Is the CCSD density matrix that of any state? Thionitrous acid (HSNO) with N–S at 3.7 Å, (6e, 6o)

The model geometry is planar Cs, with these bond lengths in Å: N–S 1.87; N–O 1.16; S–H 1.35. Angles: O–N–S 116°, H–S–N 90°. Dihedral: H–S–N–O 180°. From there N–S is set to 3.7 Å, the pieces moving rigidly. H is the Coulomb Hamiltonian of 6 electrons in the 6 natural orbitals of a ¹A′ CASSCF/cc-pVDZ solution, with 13 inner orbitals (11 a′, 2 a″) kept full. This finite model is defined by its integrals in double precision, and its lower bounds say nothing about the continuum.

Orbitals (Cs labels; main atomic weights):
1 (a′): σ(S–H); S 3p 56%, H 1s 41%
2 (a″): π(N–O); O 2p 60%, N 2p 39%
3 (a′): σ(N–S); S 3p 51%, N 2p 38%
4 (a′): σ*(N–S); S 3p 49%, N 2p 40%
5 (a″): π*(N–O); N 2p 60%, O 2p 38%
6 (a′): σ*(S–H); H 1s 52%, S 3p 38%

The determinant Φ with occupations |222000⟩ lies at −527.1613 hartree. E is H's lowest singlet eigenvalue, in millihartree (mEh) from there, and −E will be called the correlation energy. Which positivity conditions do the CCSD moments break, and does that take the CCSD energy below E?

Energy bounds are rounded outwards (lower ones down, upper ones up), and the Hartree–Fock, MP2, CCSD and CCSD(T) energies towards E. The bounds' gaps, and the percentages that follow, come from the printed numbers.

⟨H⟩ is linear in the one- and two-electron density matrices (the moments), so its minimum under conditions that every state obeys is a lower bound, here certified in interval arithmetic. The minimizing moments are called the optimum. With annihilators a, occupations n = a†a and their total N, ⟨B†B⟩ ≥ 0 for any linear combination B of monomials aa (D), a†a† (Q) or a†a (G). For aaa (T1) or a†aa (T2), the three-electron terms cancel in ⟨B†B + BB†⟩ ≥ 0. The moments are spin-invariant, and obey the sum rules ⟨X(N − 6)⟩ = ⟨XS_z⟩ = 0 for X = 1 or a†a.

Full CI (95 ¹A′ functions) gives a state Ψ with the leading weights |222000⟩ 0.534, |220200⟩ 0.406, |202020⟩ 0.026, |200220⟩ 0.019, |022002⟩ 0.0065, |020202⟩ 0.0049. Ψ proves E ≤ −234.139 and is numerically exact, so a lower bound's gap to that is its own slack. MP2, CCSD (iterated from the CISD amplitudes) and CCSD(T) are floating-point values for the same H, on the restricted Hartree–Fock solution that Φ relaxes to. Its HOMO–LUMO gap is 0.17 hartree. In mEh from Φ, it lies at −9.555, MP2 at −151.245, CCSD at −234.522 and CCSD(T) at −234.852.

The CCSD moments are symmetrized matrix elements between its left (Λ) and right states. They obey the sum rules and give its energy, but since the two states differ, squares need not be positive. Like the optima, they are uncertified. In this selection, n with no arrow counts both spins.
rounded mean of | Ψ | CCSD | DQG+T1+T2 | DQG
n₁ | 1.975 | 1.974 | 1.975 | 1.972
n₂ | 1.907 | 1.905 | 1.907 | 1.905
n₃ | 1.136 | 1.134 | 1.137 | 1.151
n₄ | 0.864 | 0.866 | 0.863 | 0.849
n₅ | 0.093 | 0.095 | 0.093 | 0.095
n₆ | 0.025 | 0.026 | 0.025 | 0.028
a†₄↑a†₄↓a₃↓a₃↑ | −0.494 | −0.493 | −0.494 | −0.492
a†₅↑a†₅↓a₂↓a₂↑ | −0.208 | −0.209 | −0.208 | −0.210
a†₆↑a†₆↓a₁↓a₁↑ | −0.109 | −0.109 | −0.109 | −0.113

An eigenvalue is the least value of a condition's mean square over B with coefficients of norm 1. For the CCSD moments:
condition | eigenvalue | its operator B
D | −0.0012 | 0.71 a₅↓a₄↑ − 0.71 a₅↑a₄↓ + …
Q | −0.0012 | 0.71 a†₂↑a†₃↓ − 0.71 a†₂↓a†₃↑ + …
G | −0.0028 | 0.49 a†₂↑a₅↑ − 0.49 a†₂↓a₅↓ + 0.35 a†₃↑a₄↑ − 0.35 a†₃↓a₄↓ − 0.28 a†₄↑a₃↑ + …
T1 | −0.00031 | 0.73 a₅↑a₃↓a₂↑ − 0.56 a₅↓a₃↑a₂↑ − 0.24 a₅↑a₄↑a₂↓ + 0.19 a₅↑a₄↓a₂↑ − 0.17 a₅↑a₃↑a₂↓ + …
T2 | −0.018 | 0.60 a†₃↓a₄↓a₄↑ − 0.45 n₄↑a₃↑ − 0.45 n₄↓a₃↑ + 0.34 n₃↓a₃↑ − 0.18 n₅↓a₃↑ + …

CCSD violates D, for example on orbitals 2 [π(N–O)], 3 [σ(N–S)], 4 [σ*(N–S)] and 5 [π*(N–O)]. Take B₁ = a₃↓a₂↑ and B₂ = a₅↓a₄↑.
rounded mean of | Ψ | CCSD
B₁†B₁ = n₂↑n₃↓ | 0.5421 | 0.5203
B₂†B₂ = n₄↑n₅↓ | 0.0202 | 0.0007
B₁†B₂ = a†₂↑a†₃↓a₅↓a₄↑ | 0.0197 | 0.0262
In the last column the cross term's size exceeds the Cauchy–Schwarz limit √(0.5203×0.0007) = 0.0191. For B = B₁ − 14B₂, ⟨B†B⟩ = 0.5203 + 196×0.0007 − 28×0.0262 = −0.0761, against 3.9497 in Ψ.

CCSD violates G, for example on orbitals 2 [π(N–O)], 3 [σ(N–S)], 4 [σ*(N–S)] and 5 [π*(N–O)]. Take B₁ = a†₅↓a₃↓ and B₂ = a†₂↑a₄↑.
rounded mean of | Ψ | CCSD
B₁†B₁ = n₃↓(1−n₅↓) = n₃↓ − n₃↓n₅↓ | 0.5421 | 0.5204
B₂†B₂ = (1−n₂↑)n₄↑ = n₄↑ − n₂↑n₄↑ | 0.0202 | 0.0007
B₁†B₂ = a†₃↓a₅↓a†₂↑a₄↑ = a†₂↑a†₃↓a₅↓a₄↑ | 0.0197 | 0.0262
In the last column the cross term's size exceeds the Cauchy–Schwarz limit √(0.5204×0.0007) = 0.0191. For B = B₁ − 14B₂, ⟨B†B⟩ = 0.5204 + 196×0.0007 − 28×0.0262 = −0.0760, against 3.9497 in Ψ.

CCSD violates T1, for example on orbitals 2 [π(N–O)], 3 [σ(N–S)], 4 [σ*(N–S)] and 5 [π*(N–O)]. Take B₁ = a₃↑a₂↓a₂↑, B₂ = a₅↓a₅↑a₃↑ and B₃ = a₅↑a₄↓a₂↑ (braces are anticommutators).
rounded mean of | Ψ | CCSD
{B₁†, B₁} = n₂↑n₂↓n₃↑ + (1−n₂↑)(1−n₂↓)(1−n₃↑) = 1 − n₂↑ − n₂↓ − n₃↑ + n₂↑n₂↓ + n₂↑n₃↑ + n₂↓n₃↑ | 0.56103 | 0.51870
{B₂†, B₂} = n₃↑n₅↑n₅↓ + (1−n₃↑)(1−n₅↑)(1−n₅↓) | 0.43743 | 0.47851
{B₃†, B₃} = n₂↑n₄↓n₅↑ + (1−n₂↑)(1−n₄↓)(1−n₅↑) | 0.00101 | 0.00188
{B₁†, B₂} = [n₃↑ + (1−n₃↑)]a†₂↑a†₂↓a₅↓a₅↑ = a†₂↑a†₂↓a₅↓a₅↑ | −0.20832 | −0.20940
{B₁†, B₃} = [n₂↑ + (1−n₂↑)]a†₂↓a†₃↑a₅↑a₄↓ = a†₂↓a†₃↑a₅↑a₄↓ | 0.01968 | 0.02618
{B₂†, B₃} = −[n₅↑ + (1−n₅↑)]a†₃↑a†₅↓a₄↓a₂↑ = −a†₃↑a†₅↓a₄↓a₂↑ | −0.01804 | −0.02755
For B = B₁ − B₂ − 23B₃, the last column gives ⟨B†B + BB†⟩ = 0.51870 + 0.47851 + 529×0.00188 + 2×0.20940 − 46×0.02618 − 46×0.02755 = −0.06105, against 0.21427 in Ψ.

CCSD violates T2, for example on orbitals 2 [π(N–O)], 3 [σ(N–S)] and 4 [σ*(N–S)]. Take B₁ = a†₃↓a₄↓a₄↑, B₂ = n₂↑a₃↑ and B₃ = n₄↓a₃↑, with {B₁†, B₂} = 0.
rounded mean of | Ψ | CCSD
{B₁†, B₁} = (1−n₃↓)n₄↑n₄↓ + n₃↓(1−n₄↑)(1−n₄↓) = n₃↓ − n₃↓n₄↑ − n₃↓n₄↓ + n₄↑n₄↓ | 0.9972 | 0.9956
{B₂†, B₂} = n₂↑n₃↑ + n₂↑(1−n₃↑) | 0.9537 | 0.9527
{B₃†, B₃} = n₃↑n₄↓ + (1−n₃↑)n₄↓ | 0.4318 | 0.4330
{B₁†, B₃} = a†₄↓a₄↓a₃↑a†₄↑a†₄↓a₃↓ = −a†₄↑a†₄↓a₃↓a₃↑ | 0.4939 | 0.4935
{B₂†, B₃} = n₂↑n₃↑n₄↓ + n₂↑(1−n₃↑)n₄↓ = n₂↑n₄↓ | 0.4121 | 0.4333
For B = B₁ + B₂ − 2B₃, the last column gives ⟨B†B + BB†⟩ = 0.9956 + 0.9527 + 4×0.4330 − 4×0.4935 − 4×0.4333 = −0.0269, against 0.0541 in Ψ.

The lower bounds L are:
conditions | L | gap over −E | seconds
DQ | −1312.412 | 461% | 0.04
DQG | −235.867 | 0.74% | 0.09
DQG+T1 | −234.296 | 0.067% | 0.2
DQG+T1+T2 | −234.146 | 0.0030% | 0.7
Each comes with an identity ⟨H⟩ − L = a sum of squares, which holds for any moments that obey the sum rules. Split by condition, the certificates found give, in mEh:
certificate | moments | D | Q | G | T1 | T2 | rounding | ⟨H⟩ − L
DQ | Ψ | 543.170 | 535.102 | – | – | – | 0.001 | 1078.273
DQ | CCSD | 542.827 | 535.063 | – | – | – | 0.000 | 1077.890
DQG | Ψ | 0.246 | 0.149 | 1.332 | – | – | 0.001 | 1.728
DQG | CCSD | 0.119 | 0.064 | 1.161 | – | – | 0.001 | 1.345
DQG+T1 | Ψ | 0.053 | 0.079 | 0.008 | 0.015 | – | 0.002 | 0.157
DQG+T1 | CCSD | −0.098 | −0.103 | −0.023 | −0.003 | – | 0.001 | −0.226
DQG+T1+T2 | Ψ | 0.000 | 0.001 | 0.002 | 0.000 | 0.003 | 0.001 | 0.007
DQG+T1+T2 | CCSD | −0.009 | −0.076 | −0.001 | 0.000 | −0.292 | 0.002 | −0.376

DQG+T1 already shows that CCSD is below E, and DQG+T1+T2 puts it at least 0.376 mEh below (about 0.16% of −E). The most negative term of the DQG+T1 certificate is from Q. DQG+T1 already shows that CCSD(T) is below E, and DQG+T1+T2 puts it at least 0.706 mEh below (about 0.30% of −E). MP2 is at least 82.894 mEh above E (about 35% of −E).